Temple and Schur bounds for Fe₄ as a cubane

All 4 sites are Fe³⁺ (s = 5/2). H = Σ J Sᵢ·Sⱼ over 6 bonds (model values, cm⁻¹):
J = 50 on 2–4, 3–4
J = 45 on 1–4
J = 10 on 1–2, 1–3, 2–3
Bound E(S), the lowest energy of total spin S, and find the ground state's spin.

Bounds are rounded outwards (lower ones down, upper ones up), and the squared elements w and the terms of Schur's sum are rounded up. Errors and differences come from the printed numbers.

With S(…) summing spins, H is H₀ = 10 S₁·S₃ + 10 S(1,3)·S₂ + 50 S(1,2,3)·S₄ plus V = −5 S₁·S₄. If S(1,3) and S(1,2,3) have spins a and b, H₀ has Kambe's levels ε = −20 b(b+1) + 25 S(S+1) − 350. Also −5 S₁·S₄ ≥ −5×(5/2)×(5/2) = −31.25.

By Weyl, a sector's nth level is at least its nth ε − 31.25; ρ is this bound for n = 2. Its first Kambe state has ⟨H⟩ = η ≥ E, where each bond of V adds J × projection factors × the dot product of the groups it joins. V's squared elements w to other states follow from 6j symbols, and only nonzero ones are listed. Temple gives E ≥ η − Σw/(ρ − η) if η < ρ. The Schur complement gives E ≥ L if L < ρ and Σ w/(ε − 31.25 − L) ≤ η − L.

S = 5, 21 multiplets: (a, b) = (5, 15/2) at ε = −875, (4, 13/2) at −575, (5, 13/2) at −575, (3, 11/2) at −315, …
  η = −875 − 5×(1/3)×(−85/4) = −10075/12, between −839.58334 and −839.58333, and ρ = −606.25.
  To (4, 13/2) at −575: w = 5²×50/21 < 59.524
  To (5, 13/2) at −575: w = 5²×50/63 < 19.842
  Temple: E ≥ −839.58334 − 79.366/233.33333 ≥ −839.924.
  Schur: L = −839.923 works, as 59.524/233.673 + 19.842/233.673 ≤ 0.25474 + 0.08492 = 0.33966 ≤ 0.33966.

S = 4, 24 multiplets: (a, b) = (4, 13/2) at ε = −825, (5, 13/2) at −825, (3, 11/2) at −565, (4, 11/2) at −565, …
  η = −825 − 5×(4/13)×(−75/4) = −10350/13, between −796.1539 and −796.1538. The lowest ε is degenerate, so Weyl's E ≥ −856.25 stands.

S = 3, 24 multiplets: (a, b) = (3, 11/2) at ε = −765, (4, 11/2) at −765, (5, 11/2) at −765, (2, 9/2) at −545, …
  η = −765 − 5×(3/11)×(−65/4) = −32685/44, between −742.841 and −742.8409. The lowest ε is degenerate, so Weyl's E ≥ −796.25 stands.

Diagonalization certifies −839.86302 ≤ E(5) ≤ −839.86301. Errors from that upper end, relative to η − E ≈ −839.58333 + 839.86301 = 0.27968, with Schur and Ritz keeping the lowest Kambe states exactly:
  Weyl: ≥ −906.25 (23737%)
  Temple: ≥ −839.924 (22%)
  1 state: ≥ −839.923 (21%), ≤ −839.58333 (100%)
  3 states: ≥ −839.86305 (0.014%), ≤ −839.86253 (0.17%)
Second-order perturbation theory, −839.58333 − 59.524/300 − 19.842/300 ≈ −839.848, is too high by 5.4% of η − E.

For other spins Weyl gives E(2) ≥ −726.25 from (2, 9/2), E(1) ≥ −646.25 from (1, 7/2), E(6) ≥ −606.25 from (5, 15/2), and no less for the rest. That leaves S = 4 and 5 open. With every sector diagonalized, E(5) ≤ −839.86301 and any other spin has E ≥ −799.0993, so 5 is lowest, by at least 40.76371 cm⁻¹.